A spin-3 Bose gas with collision energies 0, 3, 0, 1: bounds for all particle numbers

N bosons of spin f = 3 share one spatial mode, so each has 7 states. With n_F the number of pairs of total spin F = 0, 2, 4, 6,
H = 3 n₂ + n₆.
Bound the ground-state energy E_N for every N, and the energy per pair e = lim 2E_N/N².

Bounds are rounded outwards (lower ones down, upper ones up).

The energy per pair is linear in the fractions x_F of pairs with each F, and any condensate bounds it from above. In one Zeeman state the x_F are squared Clebsch–Gordan coefficients, and the energies are about 1 for |3⟩, 0.5455 for |2⟩, 1.312 for |1⟩ and 1.004 for |0⟩. The lowest has x = (0, 0, 5/11, 6/11). Among all superpositions of two Zeeman states, the following have the two lowest interior minima. The state √p |2⟩ + √(1 − p) |−2⟩ has (6/11) p² + (6/11) (1 − p)² + (12/77) p(1 − p), which is 24/77 ≤ 0.312 at p = 1/2. The state √p |3⟩ + √(1 − p) |0⟩ has p² + (232/231) (1 − p)² + (4/11) p(1 − p), which is 2468/4169 ≤ 0.592 at p = 190/379. A search over all 7 amplitudes finds nothing below the best of these, so e ≤ 0.312, with x ≈ (0.143, 0, 0.545, 0.312).

For k = 1, …, 6, the rank-k multipole's square, N + 2 Σ R_k(F) n_F with the 6j symbol R_k(F) = 7{3 3 F; 3 3 k}, isn't negative. So G_k = Σ R_k(F) x_F ≥ −1/(N − 1), which tends to 0. Minimizing over the x_F under such conditions bounds e from below. Start from e ≥ 0 at x₀ = 1, and each time impose the violated one that gains most.
1. G₁ = (−12 x₀ − 9 x₂ − 2 x₄ + 9 x₆)/12 is −1 there. Imposing G₁ ≥ 0 gives e ≥ 0.181, at x₄ = 9/11 and x₆ = 2/11. In its place, G₃ (which was −1.0) would give no gain and G₅ (which was −1.0) would give no gain.
2. G₂ = (60 x₀ + 19 x₂ − 30 x₄ + 25 x₆)/60 is −1/3 there. Imposing G₂ ≥ 0 gives e ≥ 0.311, at x₀ = 1/7, x₄ = 6/11 and x₆ = 24/77.
All 6 now hold. As Σ x_F = 1,
3 x₂ + x₆ = 24/77 + (54/77) G₁ + (30/77) G₂ + (34/11) x₂,
so for every N, (24/77) N(N − 1) − (12/11) N ≤ 2E_N ≤ (24/77) N(N − 1).

The two sides meet: e = 24/77, against a mean of 1 over all pair states. So the condensate √(1/2) |2⟩ + √(1/2) |−2⟩ is a global minimum, and any other also has G₁ = G₂ = x₂ = 0. Unrounded, the best condensate has G₁ = 0, G₂ = 0, G₃ = 0, G₄ ≈ 0.42, G₅ = 0, G₆ ≈ 0.17.

At finite N, the bounds on E_N are:
N | ≥ (same certificate) | ≥ (linear program at this N) | ≤ (diagonalization) | ≤ (condensate)
8 | 4.3 | 4.3 | 6.1 | 8.8
9 | 6.3 | 6.3 | 8.5 | 11.3
12 | 14.0 | 14.0 | 16.5 | 20.6
16 | 28.6 | 28.6 | 31.9 | 37.5
24 | 72.9 | 72.9 | 77.6 | 86.1